How small can Bi⁵³⁺ be?

Bi⁵³⁺ (zinc-like bismuth) has 30 electrons and a fixed nucleus, with H = Σᵢ(−½∇ᵢ² − 83/rᵢ) + W (continuum, nonrelativistic, atomic units), where W sums 1/rᵢⱼ over 435 pairs. What do bounds on energies prove about ⟨Σrᵢ⟩, ⟨Σrᵢ²⟩ and ⟨Σ1/rᵢ²⟩ in an exact ground state, of energy E?

Bounds are rounded outwards (lower ones down, upper ones up), as are the two percentages that pin ⟨Σ1/rᵢ²⟩. The gap and percentages come from the printed numbers.

The Hartree–Fock determinant [Ar] 3d¹⁰ 4s² ¹S gives E ≤ −17951. So for an observable A and any number t, a lower bound L on H + tA gives, in the ground state, t⟨A⟩ ≥ L − E ≥ L + 17951. Smearing the 30 electrons to Gaussians of width s lowers their repulsion, and their difference from a screening charge (charges q shaped like exp(−r²/a²)) has a positive Coulomb energy. Dropping that square gives Onsager's inequality W ≥ Σᵢu(rᵢ) − D, with u(r) = maxₛ[Σq erf(r/√(a² + s²))/r − 1/(√(2π)s)] and D = ΣΣqq′/√(π(a² + a′²)). That leaves independent electrons, whose lowest levels we add up. At t = 0, (q, a) = (1.7, 0.018), (5.7, 0.05), (16.8, 0.13), (5.7, 0.26) gives D ≤ 3018.50 (the unrounded sum of self-energies near 64.1, 259, 866, 49.9 and cross terms near 206, 246, 42.0, 776, 138, 372). At a few radii, with one term for each Gaussian and the smeared electron's self-energy last, adding the terms as rounded:

r | best s | u(r) | screened charge 83 − ru
0.01 | 0.013 | 81 + 123 + 145 + 25 − 31 = 343 | 79.6
0.02 | 0.015 | 66 + 117 + 144 + 25 − 27 = 325 | 76.5
0.05 | 0.024 | 33.4 + 90.9 + 136.8 + 24.3 − 16.6 = 268.8 | 69.6
0.1 | 0.039 | 17.0 + 55.5 + 118.0 + 23.3 − 10.2 = 203.6 | 62.6
0.2 | 0.070 | 8.5 + 28.5 + 79.3 + 20.1 − 5.7 = 130.7 | 56.9
0.5 | 0.21 | 3.40 + 11.39 + 33.46 + 11.01 − 1.90 = 57.36 | 54.3
1 | 0.46 | 1.70 + 5.69 + 16.75 + 5.66 − 0.87 = 28.93 | 54.1

Lower bounds on the filled levels of −½∇² − 83/r + u are 1s² −3117.11, 2s² −622.36, 2p⁶ −605.92, 3s² −227.46, 3p⁶ −219.68, 3d¹⁰ −205.12, 4s² −115.41, so E ≥ −15169.48 − 3018.50 ≥ −18188. That gap, 237 or 1.3% of the upper bound's size, gets divided by t, so t can't be small, while a large t distorts the atom.

The virial theorem puts the kinetic energy at T ≤ 18188. Hardy's inequality gives ⟨Σ1/rᵢ²⟩ ≤ 8T ≤ 145504. Filling oscillator shells, 2 × 1.5 + 6 × 2.5 + 12 × 3.5 + 10 × 4.5 = 105, gives ⟨Σrᵢ²⟩ ≥ 105²/2T ≥ 0.303. Filling hydrogenic ones gives ⟨Σ1/rᵢ⟩ ≤ 2√((2/2 + 8/8 + 18/18 + 2/32)T) ≤ 473, so ⟨Σrᵢ⟩ ≥ 30²/473 ≥ 1.90. Adding tA to the one-electron potential, and refitting the screening, gives, around the best t:

A | t | L | ⟨A⟩
Σ1/rᵢ² | −0.015 | −18767 | ≤ 54400
Σ1/rᵢ² | −0.03 | −19437 | ≤ 49534
Σ1/rᵢ² | −0.07 | −21971 | ≤ 57429
Σ1/rᵢ² | 0.02 | −17523 | ≥ 21400
Σ1/rᵢ² | 0.05 | −16690 | ≥ 25220
Σ1/rᵢ² | 0.1 | −15600 | ≥ 23510
Σrᵢ | 300 | −16977 | ≥ 3.24
Σrᵢ | 700 | −15529 | ≥ 3.46
Σrᵢ | 1500 | −12867 | ≥ 3.38
Σrᵢ² | 1000 | −17473 | ≥ 0.478
Σrᵢ² | 2000 | −16901 | ≥ 0.525
Σrᵢ² | 5000 | −15459 | ≥ 0.498

With the term 2000r², (q, a) = (1.6, 0.017), (5.3, 0.047), (18.4, 0.12), (4.7, 0.18) gives D ≤ 3441.50 and, per electron, the lower bounds 1s² −3090.12, 2s² −590.00, 2p⁶ −575.71, 3s² −151.11, 3p⁶ −149.18, 3d¹⁰ −148.13, 4f² 17.00, so H + tA ≥ −13459.10 − 3441.50 ≥ −16901. Hence ⟨Σrᵢ²⟩ ≥ (−16901 + 17951)/2000 ≥ 0.525. Compared with t = 0, this filling has 2 more in 4f, with 2 fewer in 4s.

With the term 700r, (q, a) = (1.6, 0.017), (5.6, 0.047), (18.3, 0.12), (4.5, 0.18) gives D ≤ 3483.97 and, per electron, the lower bounds 1s² −3073.92, 2s² −548.74, 2p⁶ −538.79, 3s² −96.51, 3p⁶ −95.07, 3d¹⁰ −94.45, 4f² 70.82, so H + tA ≥ −12044.36 − 3483.97 ≥ −15529. Hence ⟨Σrᵢ⟩ ≥ (−15529 + 17951)/700 ≥ 3.46.

The term −0.03/r² lowers the effective l of s states to √(¼ − 0.06) − ½ = −0.064. Then (q, a) = (1.7, 0.016), (5.8, 0.048), (17.2, 0.13), (5.3, 0.26) gives D ≤ 3110.80 and, per electron, the lower bounds 1s² −3589.60, 2s² −670.58, 2p⁶ −617.17, 3s² −238.41, 3p⁶ −221.84, 3d¹⁰ −205.59, 4s² −119.19, so H + tA ≥ −16325.52 − 3110.80 ≥ −19437. Hence ⟨Σ1/rᵢ²⟩ ≤ (−19437 + 17951)/(−0.03) ≤ 49534.

For comparison, per electron in the determinant's (not canonical) orbitals:

subshell | ⟨1/r²⟩ | ⟨r⟩ | ⟨r²⟩
1s | 13627 | 0.0182 | 0.000444
2s | 1539 | 0.0764 | 0.00683
2p | 514 | 0.0645 | 0.00503
3s | 370 | 0.188 | 0.0401
3p | 123 | 0.178 | 0.0366
3d | 71.4 | 0.155 | 0.0278
4s | 129 | 0.362 | 0.147
sum over all 30 | 35866 | 4.29 | 0.917

So ⟨Σ1/rᵢ²⟩, of which 1s supplies 76%, is pinned between 70% and 139% of the determinant's value. The bound on ⟨Σrᵢ⟩ reaches 81% (from T alone, 44%), and that on ⟨Σrᵢ²⟩, of which 4s supplies 32%, reaches 57% (from T alone, 33%). Neither gets an upper bound, since for t < 0 the energy is unbounded below.